The scattering parameter of the potential 1/(e^r + 1) in two dimensions, |m| = 1, bounded by its Born series

In the continuum in two dimensions, H = −∇² + g v(r) (ħ = 1, mass ½), with v(r) = 1/(e^r + 1). At zero energy and |m| = 1 the radial function R approaches r − a/r. How tightly do N Born terms confine a at g = 50 and g = −3.5, and what changes with |m| = 2?

Bounds are rounded outwards (lower ones down, upper ones up), as is the limit on the eigenvalues x, but coefficients in formulas go to the nearest. Percentages, except shares of μ, come from the printed numbers.

In the Born series a = m₀g − m₁g² + m₂g³ − …, each order inserts v and the zero-energy Green function min(r, s)/(2 max(r, s)) once more. Piecewise Taylor polynomials enclose these nested integrals in 0.5 s:

m₀ = ∫ r³ v dr/2 ≈ 2.841098
m₁ ≈ 0.4693194, m₂ ≈ 0.09857114, m₃ ≈ 0.02173592, m₄ ≈ 0.004853563, m₅ ≈ 0.001087632, m₆ ≈ 0.0002439801

These are moments of a positive measure μ on the eigenvalues x of the Birman–Schwinger kernel K = √v (−∇²)⁻¹ √v, and a = ∫ g dμ/(1 + gx). Here Tr K ≈ 0.41123 and Tr K² ≈ 0.056692, which exceeds each x², so 0 < x < 1/4.1. For g > −4.1, Jensen's inequality for dμ shows that 2.84110g/(1 + 0.165189g) is below a for repulsion and above it for attraction. For x dμ it gives a ≤ 2.84110g − 0.469319g²/(1 + 0.210030g). For (1 − 4.1x)dμ, whose mean is (m₁ − 4.1m₂)/(m₀ − 4.1m₁) ≈ 0.0710857, it gives a ≥ 1.29404g/(1 + 0.0710857g) + 1.54706g/(1 + 10g/41). With m₀m₂ − m₁² ≈ 0.059790, m₀m₃ − m₁m₂ ≈ 0.015493 and m₁m₃ − m₂² ≈ 0.00048482, the two-point Gauss rule sharpens the first formula to (2.84110g + 0.266859g²)/(1 + 0.259117g + 0.00810871g²). Decimals are shown rounded, while these formulas, the Born sums and the bounds use unrounded ones. The tables use such rules for N moments, fixing nodes at the ends of the range as needed (Radau, Lobatto), and gaps are relative to a as found by direct integration.

At g = 50 the series diverges, its radius being below m₀/m₁ ≈ 6.054:
N | Born sum | lower | upper | gap
1 | 142.1 | 10.7 | 143 | 505%
2 | −1031 | 15.3 | 53.2 | 145%
3 | 11290 | 20.0 | 40.1 | 77%
4 | −124600 | 23.6 | 34.9 | 43%
5 | 1392000 | 24.1 | 27.8 | 14%
6 | −1.560×10⁷ | 25.89 | 27.5 | 6.1%
7 | 1.750×10⁸ | 25.93 | 26.34 | 1.6%
Direct integration (uncertified) gives 26.21, so the upper bound has 77% of the slack at N = 4.

At g = −3.5 the sector has no bound state, since 3.5 < 4.1:
N | Born sum | lower | upper | gap
1 | −9.944 | −68.0 | −9.9 | 166%
2 | −15.69 | −49.3 | −23.5 | 74%
3 | −19.92 | −43.1 | −31.6 | 33%
4 | −23.18 | −39.8 | −34.68 | 15%
5 | −25.73 | −36.4 | −35.013 | 4.0%
6 | −27.73 | −35.20 | −35.0444 | 0.44%
7 | −29.30 | −35.0536 | −35.045827 | 0.022%
Direct integration (uncertified) gives −35.045897, so the four-term sum misses by 34% and the Gauss rule by 1.0%.

With |m| = 2, R approaches r² − a/r²:
m₀ = ∫ r⁵ v dr/4 ≈ 29.56653
m₁ ≈ 0.8622220, m₂ ≈ 0.04936579, m₃ ≈ 0.003393478
Now Tr K ≈ 0.20562 and Tr K² ≈ 0.0080180, so 0 < x < 1/11.1. For g > −11.1, 24.2213g/(1 + 0.0157163g) + 5.34523g/(1 + 10g/111) ≤ a ≤ 29.5665g − 0.862222g²/(1 + 0.0572542g). At g = 50 that is 726 ≤ a ≤ 921, around the integrated 816, a gap of 24% instead of 77%. The Gauss rule (29.5665g + 1.52280g²)/(1 + 0.0806664g + 0.000682750g²) gives a ≥ 784. Numerically, the largest x is 1/13.00 instead of 1/4.456, and its share of μ 23% instead of 67%.